Delsarte–Yudin and Cohn–Woo three-point bounds for 67 particles on the sphere S⁵ with the long-range repulsion −r^(3/2)

N = 67 classical particles lie on the unit sphere in ℝ⁶, and r is the chord between two. The energy E sums −r^(3/2) over all 2211 pairs, and E₀ is its minimum.

Bounds are rounded outwards (lower ones down, upper ones up). The percentages that pairs and triples leave or close come from the printed bounds.

With t = x·y = 1 − r²/2, a pair has f(t) = −(2 − 2t)^(3/4). The zonal polynomials of S⁵ are P₁ = t, P₂ = (6t² − 1)/5, P₃ = (8t³ − 3t)/5, P₄ = (80t⁴ − 48t² + 3)/35, P₅ = (24t⁵ − 20t³ + 3t)/7, P₆ = (112t⁶ − 120t⁴ + 30t² − 1)/21, … By the addition theorem, each structure factor S_k = 1 + (2/67) Σ_pairs P_k(t) is a sum of squares. For h = Σ c_k P_k,
E = 2244.5 c₀ − 33.5 h(1) + Σ_pairs (f − h) + 33.5 Σ_(k≥1) c_k S_k,
so E₀ ≥ 2244.5 c₀ − 33.5 h(1) if h ≤ f and c₁, c₂, … ≥ 0.

Where should h touch f? The uniform moments are ⟨t^j⟩ = 0, 1/6, 0, 1/16, 0, 1/32, … If S₁ to S_m vanished, a particle's 66 partners would have Σ t^j = 67⟨t^j⟩ − 1 = −1, 61/6, −1, 51/16, −1, 35/32, … up to j = m. Rule m, the Gauss or Radau quadrature for these sums, puts w partners at each root t of a polynomial. As f's derivatives are nonnegative, its Hermite interpolant there is an h ≤ f. Each has c_k ≥ 0, and proves E₀ ≥ 33.5 Σ w f. The last column is the rule's own 1 + Σ w P_(m+1)(t), which no real configuration can make negative. All entries are calculated from the unrounded t and w.
m | polynomial | t (w) | f(t) | lower bound | S_(m+1)
1 | 66t + 1 | −0.015 (66) | −1.701 | −3760.7 | −12
2 | (t + 1)(78t − 11) | −1 (9.03), 0.141 (56.97) | −2.828, −1.501 | −3719.7 | −13
3 | 72t² + 6t − 11 | −0.435 (30.77), 0.351 (35.23) | −2.205, −1.215 | −3707.27 | −3.5
4 | (t + 1)(88t² − 10t − 11) | −1 (2.05), −0.301 (35.58), 0.415 (28.37) | −2.828, −2.049, −1.125 | −3705.890 | −2.7
5 | 64t³ + 24t² − 18t − 3 | −0.686 (9.71), −0.149 (33.22), 0.459 (23.07) | −2.488, −1.866, −1.060 | −3705.4875 | 0.70
At m = 6 the rule needs w = −1.5 at t = −1. Rule 5 has S₇ = 3.5, S₈ = 1.3, S₉ = −0.92, S₁₀ = 0.99, S₁₁ = 1.5. Imposing S_k ≥ 0 up to k = 20 gives −3705.4655.

For an explicit h of degree 5, round the nodes to −0.7, −0.7, −0.15, −0.15, 0.45, 0.45 (doubled where h is tangent). Calculated unrounded and shown to 7 decimals, f's divided differences are
order 0: −2.5038551, −2.5038551, −1.8676517, −1.8676517, −1.0740995, −1.0740995
order 1: 1.1046419, 1.1567335, 1.2180337, 1.3225869, 1.4646811
order 2: 0.0947119, 0.1114549, 0.1742554, 0.2368237
order 3: 0.0304418, 0.0546091, 0.1042805
order 4: 0.021015, 0.0431925
order 5: 0.0192847
h = −2.5038551 + 1.1046419(t + 0.7) + 0.0947119(t + 0.7)² + 0.0304418(t + 0.7)²(t + 0.15) + 0.021015(t + 0.7)²(t + 0.15)² + 0.0192847(t + 0.7)²(t + 0.15)²(t − 0.45)
= −1.6818234 + 1.2609626t + 0.1568432t² + 0.0693976t³ + 0.0451209t⁴ + 0.0192847t⁵
= −1.6528628 + 1.2906026 P₁ + 0.1532632 P₂ + 0.0534176 P₃ + 0.0197404 P₄ + 0.0056247 P₅.
Here f − h = (t + 0.7)²(t + 0.15)²(t − 0.45)² f⁽⁶⁾(ξ)/720 ≥ 0, h(1) = −0.1302143 and E₀ ≥ −3705.489.

Could real particles follow rule 5? Call its shells A, B, C. The polynomials ℓ_a = Σ ℓ_ak P_k that are 1 on shell a and 0 on the others are 0.16 − 0.5054 P₁ + 1.3563 P₂, 0.4542 − 0.6928 P₁ − 2.553 P₂, 0.3859 + 1.1982 P₁ + 1.1967 P₂. Sums of their products would be uniform averages, so a pair in shell c, at t, would carry 67 Σ ℓ_ak ℓ_bk P_k(t)/n_k − ℓ_a(1)δ_bc − ℓ_b(1)δ_ac triangles with the other sides a and b, where n_k = 1, 6, 20 counts harmonics. The table uses the unrounded t and ℓ, and takes each triangle on one of its sides.
ab on c | Gram determinant | count
AA on A | −1.054 | −0.02
AB on A | −0.102 | 0.757
AC on A | 0.281 | 7.969
BB on A | 0.455 | 18.091
BC on A | 0.391 | 14.372
CC on A | −0.181 | 0.732
BB on B | 0.927 | 14.819
BC on B | 0.765 | 12.116
CC on B | 0.493 | 6.758
CC on C | 0.561 | 12.035
The count is negative for AA on A. The count is positive, although a negative determinant forbids the triangle, for AB on A and CC on A.

For three distinct particles x, y, z let u = x·y, v = x·z, p = y·z − uv and q = (1 − u²)(1 − v²). The zonal polynomials of the azimuths about x become Q₀ = 1, Q₁ = p, Q₂ = (5p² − q)/4, Q₃ = (7p³ − 3pq)/4, Q₄ = (21p⁴ − 14p²q + q²)/8, Q₅ = (33p⁵ − 30p³q + 5pq²)/8, … Averaged over triples, M_k[i, j] = 65⟨u^i v^j Q_k⟩ + ⟨u^(i+j) (1 − u²)^k⟩ is positive semidefinite, by the same addition theorem, and the Gram determinant requires q ≥ p². A semidefinite program adds this up to total degree D, and interval arithmetic verifies its bound.
D | moments | nearest shells t (w) with w > 0.06, uncertified | lower bound | seconds
10 | 66 | −0.74 (6.2), −0.41 (10.3), −0.09 (27.4), 0.47 (22.2) | no gain | 0.8
12 | 101 | −0.74 (6.2), −0.41 (10.3), −0.09 (27.3), 0.47 (22.2) | no gain | 0.96
14 | 146 | …, −0.41 (6.8), −0.34 (4.4), −0.09 (26), 0.33 (0.4), 0.47 (21.8) | −3705.4642 | 3.6
16 | 203 | …, −0.39 (10.1), −0.12 (21.7), −0.01 (5.4), 0.3 (0.8), 0.47 (21.4) | −3705.4598 | 11
At D = 16 the partners aren't all resolved into sharp shells. Each t is a group's mean, and the rms spread about the means is 0.03.

The best of 303 numerical descents has, numerically, 67 inequivalent sites, with t from −0.855 to 0.643. Its verified energy gives −3705.4598 ≤ E₀ ≤ −3705.3969. Random positions average −3653.27, so the correlation energy (the amount that the upper bound saves) is 52.13. Pairs alone leave 0.13% of the correlation energy. Triples close 0% of that at D = 10, 0% at D = 12, 1.9% at D = 14 and 8.3% at D = 16, leaving 0.12%.

At D = 16 the gain over pairs (uncertified) falls to 87% without q ≥ p², 93% without M₀, 21% without M₁, 12% without M₂, 13% without M₃, 50% without M₄ and 41% without M₅. These tests don't cover the other constraints. S₁ to S₉ are 0, 0, 0, 0.00080, 0, 1.0, 2.9, 1.1, 0.043 in the relaxed optimum (where 0 means under 10⁻⁴) and 1.2×10⁻¹⁰, 4.6×10⁻⁶, 0.00031, 0.0036, 0.025, 1.5, 2.4, 0.71, 0.58 in the trial. On the trial, the certificate's slack comes from M₅ (31%), penalized triangles (22%), M₄ (19%), M₃ (13%), M₂ (7%), M₆ (6%) and smaller terms (2%).